A ladder of bounds on the lowest ¹Σ⁺, ³Σ⁺ and ³Π levels of BeHeH⁵⁺ (line, R = 2 bohr)

Two electrons move in the continuum around fixed nuclei: Be, H and He lie on a line in that order, with spacing R, where R = 2. In atomic units Ĥ = h₁ + h₂ + 1/r₁₂, with h = −∇²/2 − 4/r_Be − 1/r_H − 2/r_He. Energies omit the nuclear repulsion, 2/2 + 4/2 + 8/4 = 5. The point group is C∞v, of whose rotations about the z axis only multiples of 45° are used to sort the states. In each of the sectors ¹Σ⁺ (totally symmetric), ³Σ⁺ and ³Π (transforming like x), the levels are E₀ ≤ E₁ ≤ …, with each multiplet counted once. Enclose E₀.

Bounds are rounded outwards (lower ones and ρ down, upper ones up). Percentage gaps come from the printed numbers.

The simplest bound unites the centres. With the hydrogen-like g_A = −∇²/2 − 7/r_A, h = (4/7)g_Be + (1/7)g_H + (2/7)g_He, so dropping the repulsion and filling each g's shells gives at least −49 for singlets (1s²) and −30.625 for triplets (1s 2s). The states of h below −1.07 are counted by the eigenvalues above 1 of its Birman–Schwinger kernel. Expanding that in 1950 Sturmians, with a bound on the rest, shows that eigenvalue number 32 is at most 0.975, so there are only 31: 11×σ + 6×π + 3×δ + φ. Gaussian orbitals |i⟩ approximate those, and 2×π + 5×σ more allow for correlation. Bounds on their residuals prove h ≥ Σ eᵢ|i⟩⟨i| − 1.07(1 − P), where P projects on all 40. These are the main ones used below, with their radius about the centre of charge, their mean inverse distance from each kind of centre (which shows where they sit) and their e:

orbital | √⟨r²⟩ | ⟨1/r_Be⟩ | ⟨1/r_H⟩ | ⟨1/r_He⟩ | e
1σ | 1.49 | 4.00 | 0.50 | 0.25 | −9.015
2σ | 2.01 | 0.47 | 0.87 | 1.19 | −3.629
3σ | 1.99 | 0.62 | 0.76 | 1.13 | −3.414
1π | 1.83 | 1.00 | 0.49 | 0.26 | −2.973
4σ | 2.4 | 1.04 | 0.37 | 0.21 | −2.786
5σ | 1.7 | 0.71 | 0.98 | 0.61 | −2.490
2π | 2.2 | 0.45 | 0.59 | 0.45 | −2.106
3π | 2.9 | 0.39 | 0.44 | 0.50 | −1.658
4π | 3.3 | 0.48 | 0.33 | 0.23 | −1.581

¹Σ⁺ has 16·17/2 (σ⊗σ) + 8·9/2 (π⊗π) + 3·4/2 (δ⊗δ) + 1·2/2 (φ⊗φ) = 179 configurations. ³Σ⁺ has 16·15/2 (σ⊗σ) + 8·7/2 (π⊗π) + 3·2/2 (δ⊗δ) = 151 configurations. ³Π has 16·8 (σ⊗π) + 8·3 (π⊗δ) + 3·1 (δ⊗φ) = 155 configurations. Without repulsion a configuration has its bare energy, the sum of its e. A state with an electron outside P is only known to lie above −9.015 − 1.07 = −10.085, a ceiling on every bound from these orbitals. Bazley's projection restores part of the repulsion: by Cauchy–Schwarz, 1/r₁₂ is at least the operator that is (Q r₁₂ Q)⁻¹ on a set Q of configurations and 0 elsewhere, so that replacement lowers every level.

Alone in Q, a configuration is lifted by 1/⟨r₁₂⟩, which is less than its true ⟨1/r₁₂⟩, while the others stay at their bare energies. The lowest few are:

sector | configuration | bare | ⟨r₁₂⟩ | bare + 1/⟨r₁₂⟩ | ⟨1/r₁₂⟩
¹Σ⁺ | (1σ)² | −9.015 − 9.015 = −18.030 | 0.5464 | −16.20 | 2.50
¹Σ⁺ | 1σ 2σ | −9.015 − 3.629 = −12.644 | 2.918 | −12.30 | 0.471
¹Σ⁺ | 1σ 3σ | −9.015 − 3.414 = −12.429 | 2.605 | −12.05 | 0.622
¹Σ⁺ | 1σ 4σ | −9.015 − 2.786 = −11.801 | 1.389 | −11.08 | 1.01
³Σ⁺ | 1σ 2σ | −9.015 − 3.629 = −12.644 | 2.929 | −12.30 | 0.440
³Σ⁺ | 1σ 3σ | −9.015 − 3.414 = −12.429 | 2.629 | −12.05 | 0.552
³Σ⁺ | 1σ 4σ | −9.015 − 2.786 = −11.801 | 1.431 | −11.10 | 0.837
³Σ⁺ | 1σ 5σ | −9.015 − 2.490 = −11.505 | 2.220 | −11.05 | 0.620
³Π | 1σ 1π | −9.015 − 2.973 = −11.988 | 1.340 | −11.24 | 0.906
³Π | 1σ 2π | −9.015 − 2.106 = −11.121 | 2.818 | −10.77 | 0.433
³Π | 1σ 3π | −9.015 − 1.658 = −10.673 | 3.363 | −10.38 | 0.389
³Π | 1σ 4π | −9.015 − 1.581 = −10.596 | 2.817 | −10.24 | 0.452

With Q made of all configurations of the lowest orbitals (20 s in all), each sector's first two levels are bounded as follows:

orbitals | size of Q in ¹Σ⁺ | E₀ ≥ | E₁ ≥ | size of Q in ³Σ⁺ | E₀ ≥ | E₁ ≥ | size of Q in ³Π | E₀ ≥ | E₁ ≥
1 | 1 | −16.200 | −12.644 | 0 | −12.644 | −12.429 | 0 | −11.988 | −11.121
2 | 3 | −16.198 | −12.429 | 1 | −12.429 | −12.303 | 0 | −11.988 | −11.121
3 | 6 | −16.186 | −12.322 | 3 | −12.323 | −11.889 | 0 | −11.988 | −11.121
5 | 7 | −16.182 | −12.322 | 3 | −12.323 | −11.889 | 3 | −11.241 | −11.121
7 | 16 | −16.139 | −12.321 | 10 | −12.322 | −11.863 | 5 | −11.238 | −11.121
12 | 25 | −16.135 | −12.321 | 16 | −12.322 | −11.858 | 14 | −11.232 | −10.745
18 | 47 | −16.126 | −12.320 | 34 | −12.321 | −11.856 | 36 | −11.216 | −10.739
31 | 94 | −16.117 | −12.320 | 73 | −12.321 | −11.852 | 87 | −11.212 | −10.733
36 | 121 | −16.065 | −12.320 | 97 | −12.321 | −11.845 | 123 | −11.187 | −10.725
40 | 179 | −15.900 | −12.319 | 151 | −12.320 | −11.835 | 155 | −11.179 | −10.724

For a normalized ψ of K symmetrized correlated Gaussians, λ = ⟨Ĥ⟩ is an upper bound and r = (Ĥ − λ)ψ is the residual. If λ < ρ ≤ E₁, then (Ĥ − E₀)(Ĥ − ρ) ≥ 0, which gives Temple's E₀ ≥ λ − ‖r‖²/(ρ − λ). Even with half its kinetic energy, h is certified to stay above −19.7. So with T the electrons' kinetic energy and any s > 0, Ĥ + c ≥ (T + s)/2 for c = 39.4 + s/2. Dividing the product by Ĥ + c discounts the residual's short wavelengths, and gives the weighted bound E₀ ≥ λ − μ(ρ + c)/(ρ − λ) for a certified μ ≥ 2⟨r|(T + s)⁻¹|r⟩. Both norms are rounded up far enough to cover the rounding of λ.

¹Σ⁺ has ρ = −12.319, s = 10 and c = 44.4:

K | λ | ‖r‖² | μ | Temple's bound | weighted bound | seconds
2 | −15.321 | 119 | 0.710 | −55.0 | −22.909 | 0.04
4 | −15.582 | 74.9 | 0.175 | −38.6 | −17.303 | 0.07
8 | −15.650 | 39.5 | 0.0232 | −27.6 | −15.874 | 0.1
16 | −15.6586 | 17.4 | 0.00250 | −20.87 | −15.6827 | 0.3
32 | −15.65954 | 5.30 | 0.000183 | −17.25 | −15.66130 | 0.8
64 | −15.6596073 | 1.67 | 8.91×10⁻⁶ | −16.160 | −15.6596929 | 2.3
128 | −15.65961065 | 1.21 | 7.62×10⁻⁷ | −16.022 | −15.65961797 | 7.7

In the last row ρ − λ = 3.34061065, so the weighted bound subtracts 7.62×10⁻⁷·32.081/3.34061065 ≤ 0.00000732.

³Σ⁺ has ρ = −11.835, s = 10 and c = 44.4:

K | λ | ‖r‖² | μ | Temple's bound | weighted bound | seconds
4 | −12.130 | 56.4 | 0.245 | −203.4 | −39.176 | 0.07
8 | −12.252 | 34.8 | 0.0681 | −95.8 | −17.571 | 0.2
16 | −12.293 | 24.1 | 0.0205 | −65.0 | −13.751 | 0.3
32 | −12.302 | 10.4 | 0.00305 | −34.6 | −12.515 | 0.8
64 | −12.3042 | 4.04 | 0.000275 | −20.92 | −12.3233 | 2.1
128 | −12.30434 | 1.44 | 1.92×10⁻⁵ | −15.38 | −12.30568 | 6.9
256 | −12.304355 | 0.888 | 3.24×10⁻⁶ | −14.20 | −12.304580 | 25

In the last row ρ − λ = 0.469355, so the weighted bound subtracts 3.24×10⁻⁶·32.565/0.469355 ≤ 0.000225.

³Π has ρ = −10.724, s = 10 and c = 44.4 (its Gaussians also reach ³Φ, which Bazley's bound puts above −10.085):

K | λ | ‖r‖² | μ | Temple's bound | weighted bound | seconds
4 | −11.049 | 52.1 | 0.155 | −171.4 | −27.110 | 0.1
8 | −11.125 | 30.5 | 0.0313 | −87.2 | −13.754 | 0.2
16 | −11.145 | 17.5 | 0.00883 | −52.8 | −11.852 | 0.5
32 | −11.1495 | 6.45 | 0.00123 | −26.4 | −11.2469 | 1.3
64 | −11.1500 | 2.97 | 0.000212 | −18.13 | −11.1668 | 3.5
128 | −11.15016 | 1.76 | 4.52×10⁻⁵ | −15.29 | −11.15374 | 12
256 | −11.15018 | 1.50 | 1.42×10⁻⁵ | −14.67 | −11.15131 | 41

In the last row ρ − λ = 0.42618, so the weighted bound subtracts 1.42×10⁻⁵·33.676/0.42618 ≤ 0.00113.

Here are the lower bounds together. In brackets is each one's gap to the best upper bound, relative to the ionization energy (the ion's ground energy, from a separate trial function, less this level's upper bound: −9.001 + 15.659 = 6.658 for ¹Σ⁺, −9.001 + 12.304 = 3.303 for ³Σ⁺, −9.001 + 11.150 = 2.149 for ³Π).

method | ¹Σ⁺ | ³Σ⁺ | ³Π
united centres | −49 (501%) | −30.625 (555%) | −30.625 (906%)
bare | −18.030 (36%) | −12.644 (10%) | −11.988 (39%)
Bazley, one configuration | −16.200 (8.1%) | −12.429 (3.8%) | −11.242 (4.3%)
Bazley, 40 orbitals | −15.900 (3.6%) | −12.320 (0.47%) | −11.179 (1.3%)
Temple | −16.022 (5.4%) | −14.20 (57%) | −14.67 (164%)
weighted | −15.65961797 (0.00011%) | −12.304580 (0.0068%) | −11.15131 (0.053%)
E₀ ∈ | [−15.65961797, −15.65961065] | [−12.304580, −12.304355] | [−11.15131, −11.15018]

³Σ⁺ − ¹Σ⁺ is in [3.35503065, 3.35526297], and the first row whose bound on ³Σ⁺ proves that order is "bare". ³Π − ¹Σ⁺ is in [4.50830065, 4.50943797], and the first row whose bound on ³Π proves that order is "bare". Adding 5 for the centres puts ¹Σ⁺ above −10.660, at least 2.937 above separated ground-state Be²⁺ + He²⁺ + H⁺ (at most −(4 − 5/16)² ≤ −13.597, by a screened 1s² trial function). Adding 5 for the centres puts ³Σ⁺ above −7.305, at least 2.695 above separated ground-state Be³⁺ + He⁺ + H⁺ (−8 − 2 = −10). The lowest triplet is ³Σ⁺, as the same methods give ³Π ≥ −11.15131, ³Δ ≥ −10.338 and at least −10.085 in every other sector. The last trial functions have these means, which are not bounds (Σ runs over the electrons, and equivalent centres are averaged):

state | kinetic energy | r₁₂ | 1/r₁₂ | Σ1/r_Be | Σ1/r_H | Σ1/r_He
¹Σ⁺ | 13.642 | 0.620 | 2.189 | 7.371 | 1.006 | 0.501
³Σ⁺ | 9.791 | 3.78 | 0.281 | 4.281 | 1.120 | 2.066
³Π | 9.227 | 1.69 | 0.731 | 4.760 | 1.012 | 0.528